Electrons at fillings 2/9, 4/11 and 5/7 of a Landau level that is 75% n = 1 and 25% n = 0, between two metal gates

Spin-polarized electrons on the infinite plane are confined to a Landau level that is 75% n = 1 and 25% n = 0, with ν particles per flux quantum. Lengths are in magnetic lengths ℓ, and energies in e²/ℓ. Metal planes lie at distance 0.8 on both sides. The pair potential is v(r) = Σⱼ (−1)ʲ/√(r² + 2.56j²), summed over all integers j, with transform v̂(k) = 2π tanh(0.8k)/k. The level's form factor is F = 1 − (3/8)x, with x = k². We bound ε, the least interaction energy per particle less the uniform mean field, in this projected model.

Bounds are rounded outwards: lower ones and their terms down, and upper ones (the trial states' energies) up. Gaps and percentages come from the printed numbers.

The guiding centres Rⱼ have a structure factor s = ⟨|Σⱼ exp(ik·Rⱼ)|²⟩/N ≥ 0, averaged over angles and without the mean density's peak. Write x = k² and [f] = ∫s f exp(−x/2) dx. A particle has on average aₘ = 2ν − 2(−1)ᵐ + [Lₘ] ≥ 0 partners of relative angular momentum m, with Laguerre's Lₘ(x). The statistics make aₘ = 0 for even m. Pairs of holes can't be negative in number either, so aₘ ≥ 8 − 4/ν for odd m. With U = (1 − (3/8)x)² v̂/(4π), ε = ε₀ + [U]/2, where ε₀ = −½∫U exp(−x/2) dx = −0.170429, rounded down. Since s ≥ 0, any W ≤ U has [W] ≤ [U]. A certificate is a W whose moment the constraints bound from below. Interval arithmetic proves each inequality for all x > 0.

Those are the pair constraints. For three-fermion operators O, ⟨O†O + OO†⟩ ≥ 0 gives matrix conditions on the same unknowns. T2 is for a pair with odd m and a hole with angular momentum j about it, up to some m + j. Its diagonal is aₘ/4 + [ψ] ≥ 1, where ψ = 2(i!/(i + l)!) xˡ Lᵢ⁽ˡ⁾(x)² exp(−x/2), i = min(m, j) and l = |m − j|. T1 is for three particles, up to some total angular momentum, and starts with 3a₁ + a₃ ≥ 16 − 16/(3ν).

ν = 2/9.
W = 0.159L₀ + 0.07L₁ + 0.068L₂ + 0.011L₃ = 0.308 − 0.239x + 0.101x²/2 − 0.011x³/6 ≤ U

x | 0.5 | 1 | 1.9 | 4 | 7.7 | 10 | 15
U | 0.2391 | 0.1297 | 0.0240 | 0.0576 | 0.6270 | 1.181 | 2.750
W | 0.2009 | 0.1177 | 0.0236 | 0.0427 | 0.6249 | 1.135 | 1.898

So [W] = 0.292 − 0.616ν + 0.07a₁ + 0.011a₃, and ε ≥ −0.17043 + 0.07755 = −0.09288.

ν = 4/11. Use T2 for m = 1 and j = 2, with ψ = x(2 − x)² exp(−x/2). The optimum with pair constraints alone violates it, with a₁/4 + [ψ] = 0.971.
W = 0.1309L₀ + 0.05655L₁ + 0.056L₂ + 0.0052L₃ + 0.0126ψ = 0.24865 − 0.18415x + 0.0716x²/2 − 0.0052x³/6 + 0.0126ψ ≤ U

x | 0.5 | 1 | 2.6 | 4 | 5.8 | 9.3 | 15
U | 0.2391 | 0.1297 | 0.0002 | 0.0576 | 0.2747 | 0.9992 | 2.750
W | 0.1765 | 0.1071 | −0.0002 | 0.0567 | 0.2739 | 0.9950 | 2.634

So [W] ≥ 0.08899 + 0.0378a₁ + 0.0126(a₁/4 + [ψ] − 1) + 0.0052(3a₁ + a₃ − 4/3), and ε ≥ −0.17043 + 0.04449 = −0.12594.

ν = 5/7.
W = 0.1447L₀ + 0.0608L₁ + 0.0635L₂ + 0.0088L₃ = 0.2778 − 0.2142x + 0.0899x²/2 − 0.0088x³/6 ≤ U

x | 0.5 | 1 | 2.2 | 4 | 8.5 | 15
U | 0.2391 | 0.1297 | 0.0086 | 0.0576 | 0.8053 | 2.750
W | 0.1818 | 0.1071 | 0.0085 | 0.0463 | 0.8040 | 2.229

So [W] ≥ 0.047382 + 0.0608(a₁ − 12/5) + 0.0088(a₃ − 12/5), and ε ≥ −0.170429 + 0.023691 = −0.146738.

Upper bounds come from Hartree–Fock states. Uniform occupation gives νε₀, and each density wave adds its direct energy less its exchange. Laughlin's 1/p state has aₘ = 0 for m < p, so its energy is at most the largest that the constraints then allow. Each crystal starts as named and is iterated towards self-consistency, which changes its pattern where marked. One crystal that converged poorly, and one with nearly the same aₘ as another, are left out.

State | ν = 2/9 | ν = 4/11 | ν = 5/7
uniform occupation | −0.0378 | −0.0619 | −0.12173
stripes | −0.0712 (period 4.4) | −0.0971 (period 4.1) | −0.13597 (period 4.3)
triangular Wigner crystal | −0.0820 | −0.1053 | −0.14041 (of holes)
triangular crystal of 2-particle bubbles | −0.0747 (relaxed to a honeycomb) | −0.0882 | −0.12886 (of holes)
Laughlin fluid | −0.0519 (1/3 with quasiholes) | – | –
domains of Laughlin's 1/3 and 2/3 | – | −0.0924 | –

Optimized lower bounds follow, first from the pair constraints up to a given m, and last with one group of them left out.

Constraints | ν = 2/9 | ν = 4/11 | ν = 5/7 | Time
s ≥ 0 alone | −0.1705 | −0.1705 | −0.17043 | –
m ≤ 1 | −0.1702 | −0.1705 | −0.17043 | 0.02 s
m ≤ 3 | −0.0925 | −0.1306 | −0.14669 | 0.03 s
m ≤ 5 | −0.0880 | −0.1283 | −0.14616 | 0.07 s
m ≤ 7 | −0.0878 | −0.1283 | −0.14597 | 0.05 s
m ≤ 11 | −0.0877 | −0.1267 | −0.14590 | 0.07 s
m ≤ 15 | −0.0877 | −0.1265 | −0.14584 | 0.1 s
m ≤ 19 | −0.0876 | −0.1264 | −0.14583 | 0.1 s
pairs and T1 to 15 | −0.0876 | −0.1250 | −0.14583 | 0.2 s
pairs and T2 to 4 | −0.0876 | −0.1261 | −0.14583 | 0.1 s
pairs and T2 to 10 | −0.0874 | −0.1195 | −0.14435 | 0.5 s
pairs and T1 to 15 and T2 to 16 | −0.0867 | −0.1193 | −0.14402 | 1.1 s
m ≤ 19 without the statistics' zeros | −0.0877 | −0.1299 | −0.14604 | –
m ≤ 19 without aₘ ≥ 0 | −0.1251 | −0.1334 | −0.14583 | –
m ≤ 19 without hole pairs | – | – | −0.15378 | –

With gaps relative to the best trial state's gain over uniform occupation:
At ν = 2/9, −0.0867 ≤ ε ≤ −0.0820 (11%); T1 and T2 close 16% of the gap that pairs leave.
At ν = 4/11, −0.1193 ≤ ε ≤ −0.1053 (32%); T1 and T2 close 34% of the gap that pairs leave.
At ν = 5/7, −0.14402 ≤ ε ≤ −0.14041 (19%); T1 and T2 close 33% of the gap that pairs leave.

The first amplitudes at the relaxations' optima are uncertified, and 0 means under 0.0005.

m | 1 | 3 | 5 | 7
pseudopotential Vₘ | 0.0897 | 0.0211 | 0.00309 | 0.000640
ν = 2/9: aₘ with pair constraints | 0 | 0 | 0 | 3.39
with T1 and T2 | 0 | 0 | 0.85 | 2.20
in the best trial state | 0.03 | 0.31 | 1.03 | 1.64
ν = 4/11: aₘ with pair constraints | 0 | 1.09 | 4.74 | 0.66
with T1 and T2 | 0 | 2.09 | 2.34 | 1.27
in the best trial state | 0.41 | 1.70 | 2.13 | 1.38
ν = 5/7: aₘ with pair constraints | 2.40 | 2.40 | 3.49 | 3.83
with T1 and T2 | 2.40 | 2.58 | 3.55 | 3.01
in the best trial state | 2.45 | 2.76 | 3.12 | 3.10